Envelope bounds from Coulomb and oscillator tangents

A particle in three dimensions has H = −∇² + V with V = 2r^(3/2) (ħ²/2m = 1). E(n, ℓ) is the level with n radial nodes and angular momentum ℓ. Enclose E(0, 0), E(0, 1) and E(0, 8).

Bounds are rounded outwards (lower ones down, upper ones up). Percentage gaps come from the rounded numbers as printed.

Here V′ = 3√r, and
  (r²V′)′ = 15r^(3/2)/2 ≥ 0
  (V′/r)′ = −3/(2r^(3/2)) ≤ 0
So V is convex in −1/r and concave in r². It lies above each tangent A − Z/r, with levels A − Z²/(2n + 2ℓ + 2)², and below each tangent B + ω²r², with levels B + ω(4n + 2ℓ + 3).

E(0, 0). The best Coulomb contact solves r³V′ = 2, near r = 0.891. At r = 121/144, Z = r²V′ = 161051/82944 and A = V + rV′ = 6655/1728, so E ≥ 6655/1728 − (161051/165888)² > 2.90. For the oscillator r³V′ = 9/2 near 1.12. At r = 121/100, ω² = V′/(2r) = 15/11 and B = V − rV′/2 = 1331/2000, so E ≤ 1331/2000 + 3√(15/11) < 4.17.

E(0, 1). The best Coulomb contact solves r³V′ = 8, near r = 1.32. At r = 49/36, Z = r²V′ = 16807/2592 and A = V + rV′ = 1715/216, so E ≥ 1715/216 − (16807/10368)² > 5.31. For the oscillator r³V′ = 25/2 near 1.50. At r = 25/16, ω² = V′/(2r) = 6/5 and B = V − rV′/2 = 125/128, so E ≤ 125/128 + 5√(6/5) = 125/128 + √30 < 6.46.

E(0, 8). The best Coulomb contact solves r³V′ = 162, near r = 3.13. At r = 49/16, Z = r²V′ = 50421/1024 and A = V + rV′ = 1715/64, so E ≥ 1715/64 − (16807/6144)² > 19.31. For the oscillator r³V′ = 361/2 near 3.22. At r = 81/25, ω² = V′/(2r) = 5/6 and B = V − rV′/2 = 729/250, so E ≤ 729/250 + 19√(5/6) < 20.27.

The bounds, and their gap as a share of the state's kinetic energy, are
level | lower | upper | numerical (uncertified) | kinetic energy (uncertified) | gap
E(0, 0) | 2.90 | 4.17 | 4.024 | 1.72 | 74%
E(0, 1) | 5.31 | 6.46 | 6.317 | 2.71 | 42%
E(0, 8) | 19.31 | 20.27 | 20.144 | 8.63 | 11%